A one-dimensional mixture of one Bose gas and one Fermi gas with contact repulsion

Spinless particles fill an infinite line, with ħ = 1, total density 1 and pair potentials λc δ(x − x′). We bound the ground-state energy per particle, E, at λ = 0.02, 0.2, 1 and 5.

Species | Density | Mass | c with A | c with B
A (boson) | 0.9 | 1 | 5 | 2
B (fermion) | 0.1 | 5 | 2 | –

Bounds on E and e(γ) are rounded outwards (lower ones down, upper ones up). Gaps come from the printed numbers.

A Lieb–Liniger gas of density n, inverse mass μ and coupling g has the energy density μn³e(γ)/2, with γ = g/(μn). Here e rises from γ at weak coupling to π²/3, and is enclosed from its integral equation, at the unrounded γ. The lowest state of any symmetry is bosonic, so this is a lower bound for any set of species that share μ and g. Split H into such pieces, where the μ's of those that hold a species add to at most its 1/mass, and the g's of those that hold a pair to at most its λc. The pieces' energies add to a lower bound. Like fermions never meet, so their coupling counts as ∞.

λ | Piece | n | μ | g | γ | e(γ) ≥ | Energy
0.02 | AB | 1 | 0.2 | 0.04 | 0.200 | 0.1646 | 0.016460
0.02 | A | 0.9 | 0.8 | 0.06 | 0.0833 | 0.07357 | 0.021453
So E ≥ 0.03791.
0.2 | AB | 1 | 0.2 | 0.31 | 1.55 | 0.88248 | 0.08825
0.2 | A | 0.9 | 0.8 | 0.69 | 0.958 | 0.61857 | 0.18038
So E ≥ 0.2686. Unused coupling: AB 0.09.
1 | AB | 1 | 0.2 | 1.2 | 6.00 | 1.918 | 0.1918
1 | A | 0.9 | 0.8 | 3.8 | 5.28 | 1.813 | 0.5287
So E ≥ 0.720. Unused coupling: AB 0.8.
5 | AB | 1 | 0.2 | 5.9 | 29.5 | 2.887 | 0.2887
5 | A | 0.9 | 0.8 | 19.1 | 26.5 | 2.847 | 0.8302
So E ≥ 1.118. Unused coupling: AB 4.1.

From above, a group of species shares one Lieb–Liniger wavefunction, with μ averaged over its particles and g over its pairs. Groups that overlap are independent, and add the mean field λc n n′ for each two of their species. Separate domains divide the line; n is then the density inside one, and its energy is weighted by its share.

λ | Group | Domain (share) | n | μ | g | γ | e(γ) ≤ | Energy
0.02 | A | 1 (1) | 0.9 | 1 | 0.1 | 0.111 | 0.09620 | 0.035065
0.02 | B | 1 (1) | 0.1 | 0.2 | ∞ | ∞ | 3.290 | 0.000329
Mean field adds 0.003600, so E ≤ 0.03900.
0.2 | A | 1 (1) | 0.9 | 1 | 1 | 1.11 | 0.6925 | 0.25242
0.2 | B | 1 (1) | 0.1 | 0.2 | ∞ | ∞ | 3.290 | 0.00033
Mean field adds 0.03600, so E ≤ 0.2888.
1 | A | 1 (0.92) | 45/46 | 1 | 5 | 5.11 | 1.7871 | 0.7696
1 | B | 2 (0.08) | 1.25 | 0.2 | ∞ | ∞ | 3.2899 | 0.0514
So E ≤ 0.821.
5 | A | 1 (0.93) | 30/31 | 1 | 25 | 25.8 | 2.837 | 1.1956
5 | B | 2 (0.07) | 10/7 | 0.2 | ∞ | ∞ | 3.290 | 0.0671
So E ≤ 1.263.

Method | λ = 0.02 | λ = 0.2 | λ = 1 | λ = 5
E ≥, pieces of one species (0.02 s per λ) | 0.03539 | 0.2526 | 0.676 | 1.044
E ≥, pieces of up to two species (0.03 s) | 0.03791 | 0.2686 | 0.720 | 1.118
E ≤, all independent | 0.03900 | 0.2888 | 0.857 | 1.945
E ≤, one group | 1.51334 | 1.5134 | 1.514 | 1.514
E ≤, all apart | 0.05253 | 0.3186 | 0.821 | 1.263
E ≤, best grouping | 0.03900 | 0.2888 | 0.821 | 1.263
best gap/upper bound | 2.8% | 7.0% | 12% | 11%